Proving the ground-state spin of a seven-site cluster with 11 bonds as a hopping varies

The seven sites have one orbital each, and the 11 bonds are 1–2–3–4–5, 1–4, 1–5, 2–4, 2–5, 3–5, 3–6 and 3–7. The Hamiltonian is H = −t Σ hᵢⱼ + U Σ nᵢ↑nᵢ↓, where hᵢⱼ = Σσ (c†ᵢσ cⱼσ + h.c.) hops along a bond. Here t = −1 and U = 4, so energies are in units of |t|.

Let H(λ) be this Hamiltonian with the hopping on 3–6 and 3–7 multiplied by λ. E(S) is the finite model's lowest energy with five electrons and total spin S. Which spin is lowest at each point of 0.2 ≤ λ ≤ 0.6?

Lower bounds are rounded down, intervals where the spin is proved are rounded inwards, and those that contain a crossing outwards. Percentages come from the printed intervals.

Values on a grid prove nothing in between, but each E is a minimum of functions linear in λ, and so is concave. It therefore lies above the chord through any two lower bounds, between their points, and below the straight line ⟨H(λ)⟩ of any one trial state, whose slope is that state's hopping energy on the scaled bonds per unit λ. The lower bounds below come from verified Cholesky factorizations (the numbers of multiplets are 490 for S = 1/2 and 224 for S = 3/2; 0.2 s in all), and the lines from the lowest state at each point, rounded upwards.

λ | E(1/2) ≥ | line above E(1/2) | E(3/2) ≥ | line above E(3/2) | other spins ≥
0.2 | −4.2223 | −4.0791 − 0.7157λ | −4.2082 | −4.0722 − 0.679λ | −3.8549
0.3 | −4.3054 | −4.0257 − 0.932λ | −4.2976 | −3.9645 − 1.11λ | −3.9654
0.34 | −4.3441 | −4.0049 − 0.9973λ | −4.3453 | −3.9133 − 1.2701λ | −4.0105
0.4 | −4.4064 | −3.975 − 1.0783λ | −4.4279 | −3.8369 − 1.4773λ | −4.0791
0.6 | −4.6418 | −3.887 − 1.2579λ | −4.7718 | −3.6276 − 1.9068λ | −4.3143

The lines above E(3/2) from λ = 0.4 and 0.6 meet at λ ≈ 0.4873, at a height of −4.5568. The nearest rival chord, under E(1/2), is at −4.5092 there and clears both ends too, so S = 3/2 on that whole interval. Between λ = 0.3 and 0.34, the chord under E(3/2) minus the line −4.0257 − 0.932λ above E(1/2) goes from 0.0077 to −0.00272, which gives S = 1/2 from 0.3 up to 0.329. Between λ = 0.34 and 0.3, the chord under E(1/2) minus the line −3.9133 − 1.2701λ above E(3/2) goes from 0.001034 to −0.01107, which gives S = 3/2 from 0.34 down to 0.337. The points were chosen one at a time, each near the middle of a long stretch that was still open. Using every interval's chords and the lines from its two ends, they decide this much:

point added | proved | share of the range left open
0.2 and 0.6 | S = 1/2 on (0.2, 0.22); S = 3/2 on (0.449, 0.6) | 57%
0.3 | S = 1/2 on (0.2, 0.311); S = 3/2 on (0.435, 0.6) | 31%
0.4 | S = 1/2 on (0.2, 0.32); S = 3/2 on (0.355, 0.6) | 8.8%
0.34 | S = 1/2 on (0.2, 0.333); S = 3/2 on (0.337, 0.6) | 1.0%

The doublet and the quartet cross somewhere in 0.333 ≤ λ ≤ 0.337. At λ = 0.34 their lines' slopes are −0.9973 and −1.2701, so raising λ favours the quartet.